Zero-range trimers of two neutrons in a spin singlet and a ¹⁷B core

Two neutrons in a spin singlet and a ¹⁷B core are at rest in the continuum, with orbital angular momentum L = 0. Units are MeV and fm, with ħ²/2m = 20.74 and 1.23. The n–¹⁷B and n–n pairs have zero-range s-wave forces, which act only while the third particle's wave number q is below Λ = 10. The scattering length is a₁ = −3, −10, −40, ∞, 50, 15 or 6 for the first, with a₂ = −18.7. Enclose the trimers' energies E = −B.

Bounds and ranges are rounded outwards (lower ends down, upper ends up), with λ and each entry of Schur's maximum rounded up. Percentage excesses come from the printed bounds.

Counting levels. Below the dimer threshold, the number of levels under −B equals the number of eigenvalues above 1 of the Skorniakov–Ter-Martirosian kernel K(q, q′) on 0 < q < Λ (Birman–Schwinger). With k = ħ²/2m, a pair ij and its spectator l have kinetic energy κp² + νq², where κ = kᵢ + kⱼ and ν = kₗ + kᵢkⱼ/κ, and d(q) is the pair's inverse scattering amplitude. Passing a particle k from a pair κ to a pair κ′ contributes w/(π sin φ) times the Legendre function Q₀(z) = artanh(1/z), where sin φ = k/√(κκ′) and w counts the exchanges:
n–¹⁷B has κ = 21.97 and ν ≈ 21.90, so d₁(q) = √(0.9969q² + 0.04552B) − 1/a₁;
n–n has κ = 41.48 and ν = 11.6, so d₂(q) = √(0.2797q² + 0.02411B) − 1/a₂;
w = 1 and sin φ ≈ 0.05599 give K₁₁ ≈ 5.686 Q₀[(21.97q² + 21.97q′² + B)/(2.46qq′)]/√(d₁(q) d₁(q′));
w = √2 and sin φ ≈ 0.6870 give K₁₂ ≈ 0.6552 Q₀[(41.48q² + 21.97q′² + B)/(41.48qq′)]/√(d₁(q) d₂(q′)).
K is symmetric, and its other blocks vanish. These decimals are rounded, and everything is calculated from the unrounded κ, ν and sin φ.

Scale invariance. At B = 1/a = 0 and without the cut-off, each block multiplies q^(is − 1/2) by 2w sinh(φs)/[s sin 2φ cosh(πs/2)], with q measured in units of √κ. At s = 0 these form the matrix [1.0021, 2.1456; 2.1456, 0], whose top eigenvalue is at most λ = 2.705. It falls to 1 at s₀ ∈ [1.11362, 1.11363], so when every a is infinite there is an Efimov tower, with energy ratios tending to exp(2π/s₀) ≈ 282. Since Q₀ is positive and falls as B grows, Schur's test rules out levels below −B if d(q) ≥ λq√(ν/κ) for all q < Λ. Take a₁ = −40. The worst q is Λ, so B ≤ max of κ(λΛ√(ν/κ) + 1/a)² − νΛ², that is of 13806 and 7265.

Sharper tests. A trace of K² or K⁴ below 1 also excludes levels. For two-sided bounds, K is interpolated at n Gauss points on each of about 6 panels (more at shallower depths). Analyticity bounds the error in the Hilbert–Schmidt norm by a δ ∝ 3⁻ⁿ, and no eigenvalue moves by more. For the lowest level:
test | B ≥ | B ≤ | its excess over the best lower bound | time
Schur's test | – | 13806 | 11916% | <0.01 s
tr K² < 1 | – | 205 | 78% | 0.04 s
tr K⁴ < 1 | – | 131 | 14% | 0.06 s
n = 7, δ ≈ 0.064 | 62 | 156 | 36% | 0.1 s
n = 10, δ ≈ 0.0024 | 113 | 117 | 1.8% | 0.08 s
n = 14, δ ≈ 2.9×10⁻⁵ | 114.88 | 114.92 | 0.016% | 0.09 s
n = 19, δ ≈ 1.2×10⁻⁷ | 114.9012 | 114.9016 | 0.00035% | 0.2 s
At that level K's largest eigenvalues in size are about 1.000, −0.626, 0.183, −0.123 and 0.036; all but the 1 are slack in the traces. The leading eigenvector is 62% n–¹⁷B and 38% n–n. As the depth below threshold shrinks, the three highest eigenvalues rise (uncertified; the trace runs over all, unrounded):
depth | first | second | third | tr K²
10000 | 0.0443 | 0.00021 | 1.5×10⁻⁶ | 0.002742
1000 | 0.3910 | 0.0234 | 0.00180 | 0.2123
100 | 1.037 | 0.1994 | 0.0410 | 1.558
10 | 1.535 | 0.5131 | 0.1657 | 3.709
1 | 1.826 | 0.8239 | 0.3450 | 5.810
0.01 | 2.013 | 1.153 | 0.6284 | 8.226
0.0001 | 2.023 | 1.186 | 0.6786 | 8.568

The spectrum, with n = 19 (14 for the last column) and up to five levels. Depths are measured from the threshold.
a₁ | threshold B | depths of the levels | any other is shallower than
−3 | 0 | [98.10, 98.11] | 2×10⁻⁶
−10 | 0 | [110.6, 110.7]; [0.01536, 0.01537] | 2×10⁻⁶
−40 | 0 | [114.9, 115.0]; [0.1812, 0.1813] | 2×10⁻⁶
∞ | 0 | [116.3, 116.4]; [0.2616, 0.2617] | 2×10⁻⁶
50 | 0.008788 | [117.4, 117.5]; [0.3265, 0.3267]; [1.841×10⁻⁵, 1.843×10⁻⁵] | 2×10⁻⁶
15 | 0.09764 | [120.1, 120.2]; [0.4435, 0.4436] | 1×10⁻⁵
6 | 0.6103 | [125.5, 125.6]; [0.5487, 0.5488] | 6×10⁻⁵
At a₁ = −3, −10 and −40 the trimer is Borromean, as no pair binds.